Density-matrix bounds for cyclic CH₃OP as the C–O bond stretches, (6e, 6o)

The model geometry is C1, with these bond lengths in Å: C–O 1.40; C–P 1.82; P–O 1.72; C–H1 1.09; C–H2 1.09; P–H3 1.43. Angles: H1–C–P 118°, H2–C–P 119°, H3–P–C 96°. Dihedrals: O–C–P–H3 −96°, H1–C–P–O −106°, H2–C–P–O 106°. From there C–O is set to r = 1.3, 1.4, 1.5, 1.7, 1.8, 2 and 2.2 Å, with the other exactly given coordinates fixed. At each point H is the Coulomb Hamiltonian of 6 electrons in the 6 natural orbitals of a singlet CASSCF/def2-SVP solution, with 13 inner orbitals kept full. This finite model is defined by its integrals in double precision, and its lower bounds say nothing about the continuum.

Orbitals at 1.4 Å (main atomic weights):
1: σ(P–H3); P 3p 40%, H3 1s 36%
2: σ(C–O); O 2p 45%, C 2p 20%, P 3p 14%
3: σ(C–P); C 2p 47%, P 3p 39%
4: σ*(C–P); P 3p 43%, C 2p 40%
5: σ*(C–O); C 2p 37%, O 2p 27%, C 2s 21%
6: σ*(P–H3); H3 1s 46%, P 3p 39%

E(r) is H's lowest singlet eigenvalue, in millihartree (mEh) from −454.959 hartree. The correlation energy will mean its depth below the restricted Hartree–Fock solution of H that is reached from Φ, the closed-shell determinant of these orbitals with most weight in that state. How do the lower bounds hold up along this path, and do MP2 or coupled cluster fall below them?

Energy bounds are rounded outwards (lower ones down, upper ones up), and MP2, CCSD and CCSD(T) energies towards E. The bounds' gaps, and the percentages that follow, come from the printed numbers.

⟨H⟩ is linear in the one- and two-electron density matrices (the moments), so its minimum under conditions that every state obeys is a lower bound, here certified in interval arithmetic. The minimizing moments are called the optimum. With annihilators a, occupations n = a†a and their total N, ⟨B†B⟩ ≥ 0 for any linear combination B of monomials aa (D), a†a† (Q) or a†a (G). For aaa (T1) or a†aa (T2), the three-electron terms cancel in ⟨B†B + BB†⟩ ≥ 0. The moments are spin-invariant, and obey the sum rules ⟨X(N − 6)⟩ = ⟨XS_z⟩ = 0 for X = 1 or a†a.

Full CI gives the trial state Ψ, which is numerically exact, so the gaps below are the lower bounds' own slack.
r | natural occupations | weight of Φ | correlation energy | E ≤
1.3 Å | 1.98 1.98 1.96 0.04 0.02 0.02 | 0.96 | 55.3 | −50.418
1.4 Å | 1.98 1.98 1.96 0.04 0.02 0.02 | 0.96 | 59.7 | −60.125
1.5 Å | 1.98 1.97 1.96 0.04 0.03 0.02 | 0.95 | 64.7 | −57.961
1.7 Å | 1.98 1.97 1.92 0.08 0.03 0.02 | 0.94 | 76.9 | −39.293
1.8 Å | 1.98 1.97 1.89 0.11 0.03 0.02 | 0.92 | 84.3 | −28.244
2 Å | 1.98 1.97 1.80 0.20 0.03 0.02 | 0.88 | 102 | −8.617
2.2 Å | 1.98 1.98 1.67 0.33 0.02 0.02 | 0.82 | 124 | 5.471

Lower bounds, with each gap as a share of the correlation energy:
r | DQ | DQG | DQG+T1 | DQG+T1+T2
1.3 Å | −113.7 (114%) | −52.47 (3.7%) | −50.636 (0.39%) | −50.435 (0.031%)
1.4 Å | −133.3 (123%) | −62.40 (3.8%) | −60.412 (0.48%) | −60.149 (0.040%)
1.5 Å | −140.3 (127%) | −60.47 (3.9%) | −58.320 (0.55%) | −57.993 (0.049%)
1.7 Å | −135.6 (125%) | −42.25 (3.8%) | −39.772 (0.62%) | −39.335 (0.055%)
1.8 Å | −128.5 (119%) | −31.39 (3.7%) | −28.756 (0.61%) | −28.286 (0.050%)
2 Å | −111.6 (101%) | −11.89 (3.2%) | −9.133 (0.51%) | −8.656 (0.038%)
2.2 Å | −98.9 (84%) | 2.36 (2.5%) | 4.995 (0.38%) | 5.436 (0.028%)
mean seconds | 0.06 | 0.1 | 0.3 | 1.6

Next is the DQG optimum, uncertified. An eigenvalue is the least value of a condition's mean square over B with coefficients of norm 1 (– if above −10⁻⁵).
r | DQG gap | largest difference from Ψ's occupations | T1 eigenvalue | T2 eigenvalue | gap closed by T1
1.3 Å | 2.052 | 0.0020 | −0.0025 | −0.0039 | 89%
1.4 Å | 2.275 | 0.0029 | −0.0027 | −0.0042 | 87%
1.5 Å | 2.509 | 0.0038 | −0.0031 | −0.0051 | 86%
1.7 Å | 2.957 | 0.0036 | −0.0038 | −0.0065 | 84%
1.8 Å | 3.146 | 0.0037 | −0.0042 | −0.0070 | 84%
2 Å | 3.273 | 0.0028 | −0.0045 | −0.0083 | 84%
2.2 Å | 3.111 | 0.0036 | −0.0050 | −0.0085 | 85%

At 1.4 Å, Ψ has the leading weights |222000⟩ 0.960, |220200⟩ 0.013, |022002⟩ 0.0056 (digits are occupations of that point's natural orbitals, in order). The DQG optimum violates T1, for example on orbitals 3 [σ(C–P)], 4 [σ*(C–P)] and 5 [σ*(C–O)]. Take B₁ = a₅↓a₅↑a₄↑ and B₂ = a₄↑a₃↓a₃↑ (braces are anticommutators).
rounded mean of | Ψ | DQG
{B₁†, B₁} = n₄↑n₅↑n₅↓ + (1−n₄↑)(1−n₅↑)(1−n₅↓) = 1 − n₄↑ − n₅↑ − n₅↓ + n₄↑n₅↑ + n₄↑n₅↓ + n₅↑n₅↓ | 0.9704 | 0.9724
{B₂†, B₂} = n₃↑n₃↓n₄↑ + (1−n₃↑)(1−n₃↓)(1−n₄↑) | 0.0011 | 0.0004
{B₁†, B₂} = [n₄↑ + (1−n₄↑)]a†₅↑a†₅↓a₃↓a₃↑ = a†₅↑a†₅↓a₃↓a₃↑ | −0.0260 | −0.0337
In the last column the cross term's size exceeds the Cauchy–Schwarz limit √(0.9724×0.0004) = 0.0197. For B = B₁ + 19B₂, ⟨B†B + BB†⟩ = 0.9724 + 361×0.0004 − 38×0.0337 = −0.1638, against 0.3795 in Ψ. Alone, this 2×2 block gives E ≥ −62.38, closing 0.9% of the gap.

That optimum also violates T2, for example on orbitals 2 [σ(C–O)], 3 [σ(C–P)] and 4 [σ*(C–P)]. Take B₁ = a†₃↓a₄↑a₂↑ and B₂ = a†₂↓a₄↑a₃↑.
rounded mean of | Ψ | DQG
{B₁†, B₁} = n₂↑(1−n₃↓)n₄↑ + (1−n₂↑)n₃↓(1−n₄↑) = n₃↓ − n₂↑n₃↓ + n₂↑n₄↑ − n₃↓n₄↑ | 0.0221 | 0.0220
{B₂†, B₂} = (1−n₂↓)n₃↑n₄↑ + n₂↓(1−n₃↑)(1−n₄↑) | 0.0015 | 0.0000
{B₁†, B₂} = −[n₄↑ + (1−n₄↑)]a†₂↑a†₂↓a₃↓a₃↑ = −a†₂↑a†₂↓a₃↓a₃↑ | −0.0030 | −0.0035
In the last column B₂ has a mean square of about zero, which by Cauchy–Schwarz leaves no room for such a cross term. For B = B₁ + 4B₂, ⟨B†B + BB†⟩ = 0.0220 + 16×0.0000 − 8×0.0035 = −0.0060, against 0.0221 in Ψ. Alone, this 2×2 block gains next to nothing.

At 2 Å, where the DQG gap is largest in mEh, Ψ has the leading weights |222000⟩ 0.879, |220200⟩ 0.095, |202020⟩ 0.0053. The DQG optimum violates T1, for example on orbitals 2 [σ(C–P)], 3 [σ(C–O)] and 4 [σ*(C–O)]. Take B₁ = a₄↑a₃↑a₂↓ and B₂ = a₄↓a₃↑a₂↑.
rounded mean of | Ψ | DQG
{B₁†, B₁} = n₂↓n₃↑n₄↑ + (1−n₂↓)(1−n₃↑)(1−n₄↑) = 1 − n₂↓ − n₃↑ − n₄↑ + n₂↓n₃↑ + n₂↓n₄↑ + n₃↑n₄↑ | 0.0010 | 0.0003
{B₂†, B₂} = n₂↑n₃↑n₄↓ + (1−n₂↑)(1−n₃↑)(1−n₄↓) | 0.0008 | −0.0003
{B₁†, B₂} = [n₃↑ + (1−n₃↑)]a†₂↓a†₄↑a₄↓a₂↑ = a†₂↓a†₄↑a₄↓a₂↑ | 0.0005 | 0.0017
The last column's −0.0003 for B₂ is already impossible, and the cross term makes it worse. For B = B₁ − B₂, ⟨B†B + BB†⟩ = 0.0003 − 0.0003 − 2×0.0017 = −0.0034, against 0.0008 in Ψ. Alone, this 2×2 block gives E ≥ −11.84, closing 1.5% of the gap.

That optimum also violates T2, for example on orbitals 2 [σ(C–P)], 3 [σ(C–O)], 4 [σ*(C–O)] and 5 [σ*(C–P)]. Take B₁ = a†₄↓a₅↑a₃↓ and B₂ = a†₄↓a₄↑a₂↓.
rounded mean of | Ψ | DQG
{B₁†, B₁} = n₃↓(1−n₄↓)n₅↑ + (1−n₃↓)n₄↓(1−n₅↑) = n₄↓ − n₃↓n₄↓ + n₃↓n₅↑ − n₄↓n₅↑ | 0.1063 | 0.1038
{B₂†, B₂} = n₂↓n₄↑(1−n₄↓) + (1−n₂↓)(1−n₄↑)n₄↓ | 0.0014 | −0.0001
{B₁†, B₂} = [(1−n₄↓) + n₄↓]a†₃↓a†₅↑a₄↑a₂↓ = a†₃↓a†₅↑a₄↑a₂↓ | 0.0065 | 0.0113
The last column's −0.0001 for B₂ is already impossible, and the cross term makes it worse. For B = B₁ − 6B₂, ⟨B†B + BB†⟩ = 0.1038 − 36×0.0001 − 12×0.0113 = −0.0354, against 0.0787 in Ψ. Alone, this 2×2 block gives E ≥ −11.84, closing 1.5% of the gap.

At 2.2 Å, Ψ has the leading weights |222000⟩ 0.816, |220200⟩ 0.160, |112011⟩ 0.0036. The DQG optimum violates T1, for example on orbitals 2 [σ(C–P, P–H3)], 3 [σ(C–O)] and 4 [σ*(C–O)]. Take B₁ = a₄↑a₃↑a₂↓ and B₂ = a₄↓a₃↑a₂↑.
rounded mean of | Ψ | DQG
{B₁†, B₁} = n₂↓n₃↑n₄↑ + (1−n₂↓)(1−n₃↑)(1−n₄↑) = 1 − n₂↓ − n₃↑ − n₄↑ + n₂↓n₃↑ + n₂↓n₄↑ + n₃↑n₄↑ | 0.0007 | 0.0001
{B₂†, B₂} = n₂↑n₃↑n₄↓ + (1−n₂↑)(1−n₃↑)(1−n₄↓) | 0.0007 | −0.0002
{B₁†, B₂} = [n₃↑ + (1−n₃↑)]a†₂↓a†₄↑a₄↓a₂↑ = a†₂↓a†₄↑a₄↓a₂↑ | 0.0003 | 0.0014
The last column's −0.0002 for B₂ is already impossible, and the cross term makes it worse. For B = B₁ − B₂, ⟨B†B + BB†⟩ = 0.0001 − 0.0002 − 2×0.0014 = −0.0029, against 0.0008 in Ψ. Alone, this 2×2 block, the better of two tried, gives E ≥ 2.39, closing 1.0% of the gap.

MP2, CCSD (iterated from the CISD amplitudes) and CCSD(T) are floating-point values for the same H, on the restricted Hartree–Fock solution that Φ relaxes to.
r | HOMO–LUMO gap (hartree) | MP2 | CCSD | CCSD(T)
1.3 Å | 0.80 | −32.9 | −50.346 | −50.393
1.4 Å | 0.81 | −41.1 | −60.013 | −60.085
1.5 Å | 0.82 | −37.2 | −57.790 | −57.899
1.7 Å | 0.74 | −13.5 | −38.94 | −39.162
1.8 Å | 0.66 | 1.0 | −27.76 | −28.074
2 Å | 0.52 | 29.4 | −7.84 | −8.40
2.2 Å | 0.43 | 54.9 | 6.53 | 5.610
All the values shown lie above the upper bounds, and so above E.

One point's lower bound and another's upper bound enclose E(2.2 Å) − E(1.4 Å), which the trial energies put at 65.596.
conditions | at least | at most | width over that
DQG | 2.36 − (−60.125) = 62.485 | 5.471 − (−62.40) = 67.871 | 8.2%
DQG+T1 | 4.995 − (−60.125) = 65.12 | 5.471 − (−60.412) = 65.883 | 1.2%
DQG+T1+T2 | 5.436 − (−60.125) = 65.561 | 5.471 − (−60.149) = 65.62 | 0.090%
DQG+T1 proves that 1.4 Å is the lowest of these points in this orbital space, whereas DQG cannot rule out 1.5 Å.